Cutting a 12-site piece of the triangular lattice into fragments: lower bounds in the Hubbard model

The sites, with one orbital each, lie on a triangular grid:

 1   2   3       4
   5   6   7   8   9
            10
          11  12

The 18 nearest-neighbour bonds are 1–2–3, 5–6–7–8–9, 10–11–12, 1–5, 2–5, 2–6, 3–6, 3–7, 4–8, 4–9, 7–10, 8–10 and 10–12. The Hamiltonian is H = −Σ tᵢⱼhᵢⱼ + U Σ nᵢ↑nᵢ↓, where hᵢⱼ = Σσ (c†ᵢσ cⱼσ + h.c.) hops along a bond. The hopping tᵢⱼ is 1.5 on 5–6, and 1 on the other bonds, with U = 8.

We bound E₀, the lowest energy of this finite lattice model with 12 electrons, using interacting pieces of at most five sites.

Bounds are rounded outwards (lower ones down, upper ones up, after a tiny safety margin that can shift even round values), unless marked “about”. Gaps and percentages come from the printed numbers.

From above, the best determinant found, which breaks spin symmetry with |n↑ − n↓| up to 0.97, gives −3.510 and a Lanczos vector of spin 0 over 853,776 determinants gives E₀ ≤ −4.845, with a hopping energy of −9.10. For a lower bound, put xᵢ = nᵢ − 1 and qᵢ = xᵢ²/2. Since Σxᵢ = 0, the on-site terms equal 8Σqᵢ, and any multiple μΣxᵢ can be subtracted. If H is cut into pieces, E₀ is at least the sum of their lowest eigenvalues, each taken over all electron numbers N and spins S (Anderson's bound).

Start with the bonds. Each term is shared equally among those of the 18 pieces that contain it. Here μ = 0. Like pieces share a row.

piece | how many | N, S | energy ≥
−h₁₂ + 4q₁ + 2q₂ | 5 | 2, 0 | −1.00001
−h₁₅ + 4q₁ + (8/3)q₅ | 1 | 2, 0 | −0.93675
−h₂₃ + 2q₂ + (8/3)q₃ | 4 | 2, 0 | −1.14875
−h₂₆ + 2(q₂ + q₆) | 5 | 2, 0 | −1.23607
−h₄₉ + 4(q₄ + q₉) | 2 | 2, 0 | −0.82843
−(3/2)h₅₆ + (8/3)q₅ + 2q₆ | 1 | 2, 0 | −2.05221

So E₀ ≥ −5×1.00001 − 0.93675 − 4×1.14875 − 5×1.23607 − 2×0.82843 − 2.05221 = −20.42122. The pieces' ground states disagree: ⟨q₅⟩ is 0.090 in {1, 5} but 0.159 in {5, 6} (the symmetry-averaged trial state has 0.059). Moving a little of a term to the piece where it contributes the higher energy raises the sum.

The next table tunes the shares, then adds a free-electron piece that spans the whole graph (its minimum is −Σ|one-electron levels|), and then lets overlapping pieces trade terms Sᵢ·Sⱼ, xᵢxⱼ and longer hops that cancel in the sum. Each entry has its own tuned μ. A piece that lies inside a larger one is dropped.

pieces | how many | sites in each | equal | tuned | free piece | trades | gap/hopping energy | seconds
bonds | 18 | 2 | −20.422 | −20.103 | −13.830 | −13.830 | 99% | 1.3
stars (a site and its neighbours) | 5 | 5 | −6.178 | −5.303 | −5.303 | −5.187 | 3.8% | 2.2
connected triples | 27 | 3 | −11.600 | −7.345 | −7.345 | −7.282 | 27% | 3.7
triangles | 7 | 3 | −8.424 | −7.680 | −7.674 | −7.590 | 30% | 0.6
connected sets of four | 42 | 4 | −11.233 | −6.067 | −6.067 | −5.843 | 11% | 15
fused triangles (joined in pairs where they share a bond) | 6 | 3–4 | −7.121 | −6.899 | −6.899 | −6.842 | 22% | 1.1

For the stars, the three steps remove 66%, 0% and 9% of the equal shares' gap. Without the free piece, the tuned bonds do worse than simply dropping U, which gives about −17.79.

Here is a whole certificate on the stars, with the shares from the column “tuned” rounded. Here μ = 0.39. Copies are images under the symmetries of H. A piece's slack is its mean in the symmetry-averaged trial state less its bound.

piece | copies | N, S | energy ≥ | slack
−(h₁₂ + h₁₅) − 0.53h₂₃ − 0.77h₂₅ − 0.6h₂₆ − 0.22h₃₆ − 0.81h₅₆ + 8q₁ + 7.36q₂ + 0.19q₃ + 6.27q₅ + 1.47q₆ − 0.39(x₁ + x₆) − 0.18x₂ − 0.08x₃ − 0.35x₅ | 1 | 5, 1/2 | −1.503 | 0.063
−0.47h₂₃ − 0.23h₂₅ − 0.4h₂₆ − 0.7h₃₆ − 0.52h₃₇ − 0.69h₅₆ − 0.67h₆₇ + 0.64q₂ + 6.41q₃ + 1.73q₅ + 6.51q₆ + 1.26q₇ − 0.21x₂ − 0.23x₃ − 0.04x₅ + 0.01x₆ − 0.37x₇ | 1 | 6, 0 | −1.114 | 0.135
−0.08h₃₆ − 0.48h₃₇ − 0.33h₆₇ − 0.51(h₇₈ + h₇,₁₀) − 0.22h₈,₁₀ + 1.4q₃ + 0.02q₆ + 6.44q₇ + 1.24(q₈ + q₁₀) − 0.08x₃ − 0.01x₆ − 0.02x₇ − 0.2(x₈ + x₁₀) | 1 | 6, 1 | −0.616 | 0.137
−(h₄₈ + h₄₉ + h₈₉) − 0.35h₇₈ − 0.14h₇,₁₀ − 0.39h₈,₁₀ + 8(q₄ + q₉) + 0.15q₇ + 5.87q₈ + 0.89q₁₀ − 0.39(x₄ + x₉) − 0.18x₈ − 0.01x₁₀ | 2 | 4, 0 | −1.041 | 0.067

So E₀ ≥ −1.503 − 1.114 − 0.616 − 2×1.041 = −5.315. The slacks of all copies add up to 0.469, which is this certificate's gap up to rounding, and 29% of that lies in the piece on {3, 6, 7, 8, 10}. The best entry in the table of all the cuts gives −5.187 ≤ E₀ ≤ −4.845.